Cutting a C₂₂H₁₆ non-Kekulé diradical with four hexagons into fragments: lower bounds in the Hubbard model

The molecule is C₂₂H₁₆, with the SMILES [CH2]c1cc([CH]c2ccccc2)c2ccc3ccccc3c2c1. Its 22 carbons, numbered in that order, have one π orbital each, and the 25 bonds are 1–2–…–11, 12–13–…–22, 2–22, 4–12, 6–11, 12–21 and 15–20. The Hamiltonian is H = −t Σ hᵢⱼ + U Σ nᵢ↑nᵢ↓, where hᵢⱼ = Σσ (c†ᵢσ cⱼσ + h.c.) hops along a bond. Here t = 1 and U = 8, so energies are in units of t.

We bound E₀, the lowest energy of this finite lattice model with 22 π electrons, using interacting pieces of at most six atoms.

Bounds are rounded outwards (lower ones down, upper ones up). Gaps and percentages come from the printed numbers.

From above, the best determinant found, with Sᶻ = 1, gives −6.117 and a matrix-product state of bond dimension 300 gives E₀ ≤ −7.850, with a hopping energy of −15.0. For a lower bound, put xᵢ = nᵢ − 1 and qᵢ = xᵢ²/2. Since Σxᵢ = 0, the on-site terms equal 8Σqᵢ. If H is cut into pieces, E₀ is at least the sum of their lowest eigenvalues, each taken over all electron numbers N and spins S (Anderson's bound).

Start with the bonds. Each term is shared equally among those of the 25 pieces that contain it. Like pieces share a row.

piece | how many | N, S | energy ≥
−h₁₂ + 8q₁ + (8/3)q₂ | 1 | 2, 0 | −0.6667
−h₂₃ + (8/3)q₂ + 4q₃ | 12 | 2, 0 | −0.9368
−h₄,₁₂ + (8/3)(q₄ + q₁₂) | 4 | 2, 0 | −1.0704
−h₇₈ + 4(q₇ + q₈) | 8 | 2, 0 | −0.8285

So E₀ ≥ −0.6667 − 12×0.9368 − 4×1.0704 − 8×0.8285 = −22.8179. The pieces' ground states disagree: ⟨q₂⟩ is 0.050 in {1, 2} but 0.090 in {2, 22} (the symmetry-averaged trial state has 0.050). Moving a little of a term to the piece where it contributes the higher energy raises the sum.

The next table tunes the shares, then adds a free-electron piece that spans the whole graph (its minimum is −Σ|one-electron levels|), and then lets overlapping pieces trade terms Sᵢ·Sⱼ, xᵢxⱼ and longer hops that cancel in the sum. A piece that lies inside a larger one is dropped. A linking piece is a bond that those rings miss, with its neighbours if that makes at most six.

pieces | how many | atoms in each | equal | tuned | free piece | trades | gap/hopping energy | seconds
bonds | 25 | 2 | −22.82 | −22.61 | −20.40 | −20.40 | 84% | 4.1
stars (an atom and its neighbours) | 21 | 3–4 | −12.77 | −10.03 | −10.03 | −9.85 | 13% | 8.4
connected triples | 35 | 3 | −14.09 | −11.84 | −11.84 | −11.77 | 26% | 12
hexagons with linking pieces | 7 | 4–6 | −10.76 | −9.77 | −9.77 | −9.60 | 12% | 19
connected sets of four | 55 | 4 | −13.53 | −9.62 | −9.62 | −9.22 | 9.1% | 100
bonds with all their neighbours | 24 | 4–6 | −12.02 | −9.08 | −9.08 | −8.79 | 6.3% | 75

For the bonds with all their neighbours, the three steps remove 71%, 0% and 7% of the equal shares' gap. The connected sets of four end above the hexagons with linking pieces, although the latter have up to six atoms.

Here is a whole certificate on the hexagons with linking pieces, with the shares from the column “tuned” rounded. A piece's slack is its mean in the trial state less its bound.

piece | copies | N, S | energy ≥ | slack
−h₁₂ − 0.6h₂₃ − 0.4h₂,₂₂ + 8q₁ + 7.2q₂ + 1.3q₃ − 0.1q₂₂ | 1 | 3, 1/2 or 5, 1/2 | −0.729 | 0.096
−0.4(h₂₃ + h₃₄) − 0.6h₂,₂₂ − 0.2h₄,₁₂ − 0.3h₁₂,₂₁ − h₂₁,₂₂ + 0.8q₂ + 5.5q₃ + 0.3q₄ + 1.7q₁₂ + 3.1q₂₁ + 8.1q₂₂ | 1 | 6, 0 | −1.267 | 0.356
−0.6h₃₄ − 0.8(h₄₅ + h₄,₁₂) − 0.2h₅₆ + 1.2q₃ + 7.8q₄ + 4.2q₅ − 0.1q₆ + 1.7q₁₂ | 1 | 4, 1 or 6, 1 | −0.913 | 0.219
−0.2h₄₅ − 0.8h₅₆ − 0.6(h₆₇ + h₆,₁₁) − 0.1q₄ + 3.8q₅ + 8.5q₆ + 0.7(q₇ + q₁₁) | 1 | 4, 1 or 6, 1 | −0.783 | 0.134
−0.4(h₆₇ + h₆,₁₁) − (h₇₈ + h₈₉ + h₉,₁₀ + h₁₀,₁₁) − 0.4q₆ + 7.3(q₇ + q₁₁) + 8(q₈ + q₉ + q₁₀) | 1 | 5, 1/2 or 7, 1/2 | −1.702 | 0.080
−(h₁₂,₁₃ + h₁₃,₁₄ + h₁₄,₁₅ + h₂₀,₂₁) − 0.7h₁₂,₂₁ − 0.6h₁₅,₂₀ + 4.6q₁₂ + 8(q₁₃ + q₁₄) + 4.2q₁₅ + 5.5q₂₀ + 4.9q₂₁ | 1 | 6, 0 | −2.269 | 0.772
−(h₁₅,₁₆ + h₁₆,₁₇ + h₁₇,₁₈ + h₁₈,₁₉ + h₁₉,₂₀) − 0.4h₁₅,₂₀ + 3.8q₁₅ + 8(q₁₆ + q₁₇ + q₁₈ + q₁₉) + 2.5q₂₀ | 1 | 6, 0 | −2.187 | 0.343

So E₀ ≥ −0.729 − 1.267 − 0.913 − 0.783 − 1.702 − 2.269 − 2.187 = −9.850. The slacks add up to 2.000, which is this certificate's gap, and 39% of that lies in the piece on {12, 13, 14, 15, 20, 21}. The best entry in the table of all the cuts gives −8.79 ≤ E₀ ≤ −7.850.